Weighted clusters for the transverse-field Ising ferromagnet on the stacked dice lattice, J = (−1, −1, −1), h = 4

Spins 1/2 with Pauli matrices X, Y, Z sit on the infinite stacked dice lattice (identical layers directly above each other). Its 3D cell has three sites (A, B1, B2), and B1(1,0,0) is B1 shifted by (1,0,0) cells. Each cell's nine bonds form three symmetry classes:
class 1, J₁ = −1: A–B1, A–B1(1,0,0), A–B1(0,1,0), A–B2, A–B2(−1,0,0), A–B2(0,−1,0) (in a layer, making sheets)
class 2, J₂ = −1: B1–B1(0,0,1), B2–B2(0,0,1) (between layers, making chains)
class 3, J₃ = −1: A–A(0,0,1) (between layers, making chains)
H = Σ J ZᵢZⱼ − h Σ Xᵢ counts each bond once, with h = 4. Bound the ground-state energy per site, e.

Bounds are rounded outwards (lower ones down, upper ones up). Gaps and percentages come from the printed numbers.

Let z₁, z₂, z₃ be the means of ⟨ZZ⟩ over each class and x(A), x(B) those of ⟨X⟩ over each letter's sites. Then e = −2z₁ − (2/3)z₂ − (1/3)z₃ − (4/3)x(A) − (8/3)x(B). A site's X term anticommutes with its half of its bonds, of norm 4 at an A site and 2.5 at a B site. Their squares add, so e ≥ −(1/3)√(4² + 4²) − (2/3)√(4² + 2.5²) ≥ −5.0303.

Any state bounds e from above. These repeat a unit along the given cell vectors, perhaps with commuting or disjoint gates on top, so that interval arithmetic can evaluate them on the infinite lattice.
optimized unit | repeated by | e ≤
three unentangled spins | (1,0,0) (0,1,0) (0,0,1) | −4.3665
three spins with 9 commuting gates exp(−iθSᶻSᶻ), one a bond, in local axes | (1,0,0) (0,1,0) (0,0,1) | −4.3934
one 15-site cluster | (1,0,0) (1,−2,1) (0,1,2) | −4.3802
one 15-site and one 9-site cluster joined by six 4-site gates | (1,0,2) (1,0,−2) (1,−2,0) | −4.3877

For Anderson's cluster bound, spread one cell's total couplings, −6 for z₁, −2 for z₂, −1 for z₃, −4 for x(A) and −8 for x(B), over the matching terms in a cluster, to make an operator W. Averaged over its symmetry copies, ⟨W⟩ = 3e in the ground state, so e ≥ λ/3 for its lowest eigenvalue λ. The weights can be tuned, and other terms added with weights that cancel over equivalent places, since neither changes that average. These are five of 37 clusters tried with tuned weights, each the best trade-off of bound and simplicity in its size range, except III, picked as a weaker contrast:
I, a class-2 bond with four of its eight neighbours: B1, B1(0,0,1), A, A(0,0,1), A(−1,0,0), A(0,−1,0)
II, a class-2 bond with six of its eight neighbours: B1, B1(0,0,1), A, A(−1,0,0), A(0,−1,0), A(0,0,1), A(−1,0,1), A(0,−1,1)
III, a square with four of its 18 neighbours: A, B1, B1(0,0,1), A(0,0,1), B1(1,0,0), B1(0,1,0), B1(1,0,1), B1(0,1,1)
IV, a class-2 bond with its eight neighbours: B1, B1(0,0,1), B1(0,0,−1), B1(0,0,2), A, A(−1,0,0), A(0,−1,0), A(0,0,1), A(−1,0,1), A(0,−1,1)
V, a class-1 square with ten of its 18 neighbours: A, B1, A(−1,0,0), B2(−1,0,0), A(0,−1,0), A(−1,1,0), B1(0,0,1), B1(0,0,−1), B2(−1,0,1), B2(−1,0,−1), A(0,0,1), A(0,0,−1), A(−1,0,1), A(−1,0,−1)

The table has certified lower bounds on e, with the number of free weights in brackets. The gap is from a row's best bound to the best trial state's energy, relative to that energy's magnitude, 4.3934.
cluster | sites | bonds by class | equal weights | tuned weights | added pair terms | added three-site terms | gap | seconds
I | 6 | 4+1+1 | −4.5862 | −4.5244 (5) | −4.5018 (18) | −4.4995 (62) | 2.4% | 0.2
II | 8 | 6+1+3 | −4.4793 | none free | none free | none free | 2.0% | <0.1
III | 8 | 6+3+1 | −4.5360 | none free | none free | none free | 3.2% | <0.1
IV | 10 | 6+3+3 | −4.6926 | −4.4550 (2) | −4.4491 (7) | −4.4486 (23) | 1.3% | 0.9
V | 14 | 14+4+4 | −4.5013 | −4.4332 (5) | −4.4226 (27) | not run | 0.66% | 35
On V, tuned weights close 63% of the gap from −4.5013 and added pair terms 9.8%. The 6 sites of I beat the 8 of III by 0.0365.

Number the sites of IV from 1 to 10. Each row's terms share its weight evenly.
for | terms | equal weight | mean in a ground state of that W | tuned weight
z₁ | 1–5, 1–6, 1–7, 2–8, 2–9, 2–10 | −6 | 0.670 | −6
z₂ | 1–2 | −2/3 | 0.624 | −1.2
z₂ | 1–3, 2–4 | −4/3 | 0.245 | −0.8
z₃ | 5–8, 6–9, 7–10 | −1 | 0.643 | −1
x(A) | 5, 6, 7, 8, 9, 10 | −4 | 0.614 | −4
x(B) | 1, 2 | −4 | 0.588 | −7.7
x(B) | 3, 4 | −4 | 0.965 | −0.3
Equal weights let x(B) be 0.588 on site 1 but 0.965 on the equivalent site 3. Tuning gives these two terms the weights −3.9 and −0.15, and both means become 0.788 in a mixture of the tuned W's lowest states. With these rounded weights, interval Cholesky factorization proves W ≥ −13.3666, so e ≥ −4.4556. The table's −4.4550 comes from a separate certificate, with the weights tuned to seven decimals.

That optimum still tells apart operators that the lattice makes equivalent. Added terms equalize the set below, the best of up to four tried, using one of the five further free weights.
added terms | mean beforehand | weight
Z₂Z₅, Z₂Z₆, Z₂Z₇, Z₁Z₈, Z₁Z₉, Z₁Z₁₀ | 0.410 | −0.5
Z₃Z₅, Z₃Z₆, Z₃Z₇, Z₄Z₈, Z₄Z₉, Z₄Z₁₀ | 0.453 | 0.5
The seven earlier weights are now −6, −1, −1, −1, −4, −7.9, −0.1. With this rounding, W ≥ −13.3530, so e ≥ −4.4510, a gain of 0.0046. The table's −4.4491 comes from a separate certificate, with all seven free weights tuned to seven decimals.

The best lower bound is the table's entry for V with added pair terms, whose certificate isn't printed. So −4.4226 ≤ e ≤ −4.3934, which is 0.0269 to 0.0561 below the unentangled state's −4.3665. Quantum Monte Carlo on 1080 sites at temperature 1/10 gives an uncertified −4.3939 ± 0.0011, 98% of the way from the lower bound to the upper.
uncertified mean | optimum of cluster V | best trial state | difference × coefficient in e
z₁ | 0.4967 | 0.5445 | −0.0956
z₂ | 0.4256 | 0.4712 | −0.0304
z₃ | 0.5551 | 0.6404 | −0.0284
x(A) | 0.6755 | 0.5997 | 0.1011
x(B) | 0.7724 | 0.7415 | 0.0824
The last column adds up to 0.0291, which differs from cluster V's gap of 0.0292 owing to rounding.

Retuning cluster IV, without added terms, at other values of h gives these bounds, beside some of its uncertified means:
h | e ≥ | x(A) | x(B)
1 | −3.0876 | 0.13 | 0.20
2 | −3.3516 | 0.27 | 0.40
3 | −3.7986 | 0.46 | 0.59
5 | −5.2997 | 0.90 | 0.90
6 | −6.2280 | 0.95 | 0.95
8 | −8.1593 | 0.98 | 0.97
Used as a trial state at another h, the original ground state has energy e + (−(1/3)x(A) − (2/3)x(B))(h − 4), which can't be below that row's bound. Since e ≤ −4.3934, h = 5 gives (1/3)x(A) + (2/3)x(B) ≤ (−5.2997 + 4.3934)/(−1) ≤ 0.907 and h = 3 gives (1/3)x(A) + (2/3)x(B) ≥ (−3.7986 + 4.3934)/1 ≥ 0.594.